Three-spin clusters in a Heisenberg magnet on a graph of eight sites and eight bonds

Site i has spin sᵢ and spin vector Sᵢ (ħ = 1). Enclose the lowest eigenvalue E₀ of
  (a) H = 2S₁·S₂ + 2S₂·S₃ + 3S₂·S₄ + 4S₃·S₅ + 2S₄·S₆ + 2S₄·S₇ + 3S₅·S₈ + 4S₇·S₈, with all spins 1/2
  (b) H = 4S₁·S₂ + 5S₂·S₃ + 4S₂·S₄ + 5S₃·S₅ + 4S₄·S₆ + 5S₄·S₇ + 4S₅·S₈ + 5S₇·S₈, with all spins 1/2

Bounds are rounded outwards (lower ones down, upper ones up). Percentages come from the rounded numbers as printed.

(a) Giving each term its own lowest eigenvalue, E₀ ≥ −33/2. On the doublets of three spins ½, the swaps 2Sᵢ·Sⱼ + ½ act as reflections in mirrors 60° apart. So a cluster with couplings u, v, w has the levels −(u + v + w)/4 ± R/2, with R² = u² + v² + w² − uv − uw − vw, and a quartet at (u + v + w)/4. Split H into these parts:
  (2/3)S₁·S₂ + (1/2)S₂·S₃ has R² = 4/9 + 1/4 − 1/3 = 13/36, minimum −7/24 − √13/12
  (4/3)S₁·S₂ + S₂·S₄ has R² = 16/9 + 1 − 4/3 = 13/9, minimum −7/12 − √13/6
  (3/2)S₂·S₃ + 2S₃·S₅ has R² = 9/4 + 4 − 3 = 13/4, minimum −7/8 − √13/4
  2S₂·S₄ + 2S₄·S₆ has R² = 4 + 4 − 4 = 4, minimum −2
  2S₃·S₅ + (3/2)S₅·S₈ has R² = 4 + 9/4 − 3 = 13/4, minimum −7/8 − √13/4
  2S₄·S₇ + 2S₇·S₈ has R² = 4, minimum −2
  (3/2)S₅·S₈ + 2S₇·S₈ has R² = 13/4, minimum −7/8 − √13/4
The shared terms add up: 2/3 + 4/3 = 2 for S₁·S₂; 1/2 + 3/2 = 2 for S₂·S₃; 1 + 2 = 3 for S₂·S₄; 2 + 2 = 4 for S₃·S₅, S₇·S₈; 3/2 + 3/2 = 3 for S₅·S₈. So E₀ ≥ −15/2 − √13 ≥ −11.1056.

For an upper bound, take 3a − 2b − c + d, where a = (1,2)(3,5)(4,6)(7,8), b = (1,6)(2,4)(3,5)(7,8), c = (1,6)(2,3)(4,7)(5,8), d = (1,2)(3,7)(4,6)(5,8) are products of singlets (↑↓ − ↓↑)/√2. Between two of them, Sᵢ·Sⱼ is −3/4 or 3/4 times the overlap if their bonds link i to j in an odd or even number of steps, and otherwise 0. So
  ⟨a|H|a⟩ = (3/4)(−2 − 4 − 2 − 4) = −9
  ⟨a|b⟩ = −1/2, ⟨a|H|b⟩ = (−3/8)(−2 − 3 − 4 − 2 − 4) = 45/8
  ⟨a|c⟩ = −1/8, ⟨a|H|c⟩ = (−3/32)(−2 − 2 − 3 − 4 − 2 − 2 − 3 − 4) = 33/16
  ⟨a|d⟩ = 1/2, ⟨a|H|d⟩ = (3/8)(−2 − 4 − 2 − 3 − 4) = −45/8
  ⟨b|H|b⟩ = (3/4)(−3 − 4 − 4) = −33/4
  ⟨b|c⟩ = 1/4, ⟨b|H|c⟩ = (3/16)(−2 − 3 − 4 − 2 − 3 − 4) = −27/8
  ⟨b|d⟩ = −1/4, ⟨b|H|d⟩ = (−3/16)(−2 − 3 − 4 − 2 − 3 − 4) = 27/8
  ⟨c|H|c⟩ = (3/4)(−2 − 2 − 3) = −21/4
  ⟨c|d⟩ = −1/4, ⟨c|H|d⟩ = (−3/16)(−2 − 2 − 3 − 2 − 2 − 3) = 21/8
  ⟨d|H|d⟩ = (3/4)(−2 − 2 − 3) = −21/4
and ⟨H⟩ = [9·(−9) − 12·(45/8) − 6·(33/16) + 6·(−45/8) + 4·(−33/4) + 4·(−27/8) − 4·(27/8) − 21/4 − 2·(21/8) − 21/4]/[9 − 12·(−1/2) − 6·(−1/8) + 6·(1/2) + 4 + 4·(1/4) − 4·(−1/4) + 1 − 2·(−1/4) + 1] = −2163/218 ≤ −9.9220.

Hence −11.1056 ≤ E₀ ≤ −9.9220, a gap of 12% of the trial energy's depth below the spectrum's mean (at 0). Numerically (uncertified) E₀ ≈ −10.1406, so the lower bound has 82% of the slack.

(b) Term by term, E₀ ≥ −27. Split H into these parts:
  4S₁·S₂ + 4S₂·S₃ has R² = 16 + 16 − 16 = 16, minimum −4
  S₂·S₃ + S₃·S₅ has R² = 1 + 1 − 1 = 1, minimum −1
  4S₂·S₄ + 4S₄·S₆ has R² = 16, minimum −4
  4S₃·S₅ + 4S₅·S₈ has R² = 16, minimum −4
  5S₄·S₇ + 5S₇·S₈ has R² = 25 + 25 − 25 = 25, minimum −5
Here 4 + 1 = 5 for S₂·S₃; 1 + 4 = 5 for S₃·S₅. So E₀ ≥ −18.

For an upper bound, take 2a − b − c + d, where a = (1,2)(3,5)(4,6)(7,8), b = (1,6)(2,3)(4,7)(5,8), c = (1,6)(2,4)(3,5)(7,8), d = (1,2)(3,5)(4,7)(6,8). So
  ⟨a|H|a⟩ = (3/4)(−4 − 5 − 4 − 5) = −27/2
  ⟨a|b⟩ = −1/8, ⟨a|H|b⟩ = (−3/32)(−4 − 5 − 4 − 5 − 4 − 5 − 4 − 5) = 27/8
  ⟨a|c⟩ = −1/2, ⟨a|H|c⟩ = (−3/8)(−4 − 4 − 5 − 4 − 5) = 33/4
  ⟨a|d⟩ = 1/2, ⟨a|H|d⟩ = (3/8)(−4 − 5 − 4 − 5 − 5) = −69/8
  ⟨b|H|b⟩ = (3/4)(−5 − 5 − 4) = −21/2
  ⟨b|c⟩ = 1/4, ⟨b|H|c⟩ = (3/16)(−5 − 4 − 5 − 5 − 4 − 5) = −21/4
  ⟨b|d⟩ = −1/4, ⟨b|H|d⟩ = (−3/16)(−4 − 5 − 5 − 5 − 4) = 69/16
  ⟨c|H|c⟩ = (3/4)(−4 − 5 − 5) = −21/2
  ⟨c|d⟩ = −1/4, ⟨c|H|d⟩ = (−3/16)(−4 − 4 − 5 − 4 − 5 − 5) = 81/16
  ⟨d|H|d⟩ = (3/4)(−4 − 5 − 5) = −21/2
and ⟨H⟩ = [4·(−27/2) − 4·(27/8) − 4·(33/4) + 4·(−69/8) − 21/2 + 2·(−21/4) − 2·(69/16) − 21/2 − 2·(81/16) − 21/2]/[4 − 4·(−1/8) − 4·(−1/2) + 4·(1/2) + 1 + 2·(1/4) − 2·(−1/4) + 1 − 2·(−1/4) + 1] = −783/52 ≤ −15.0576.

Hence −18 ≤ E₀ ≤ −15.0576, a gap of 20% of the trial energy's depth below the spectrum's mean (at 0). Numerically E₀ ≈ −15.8451, so the lower bound has 73% of the slack.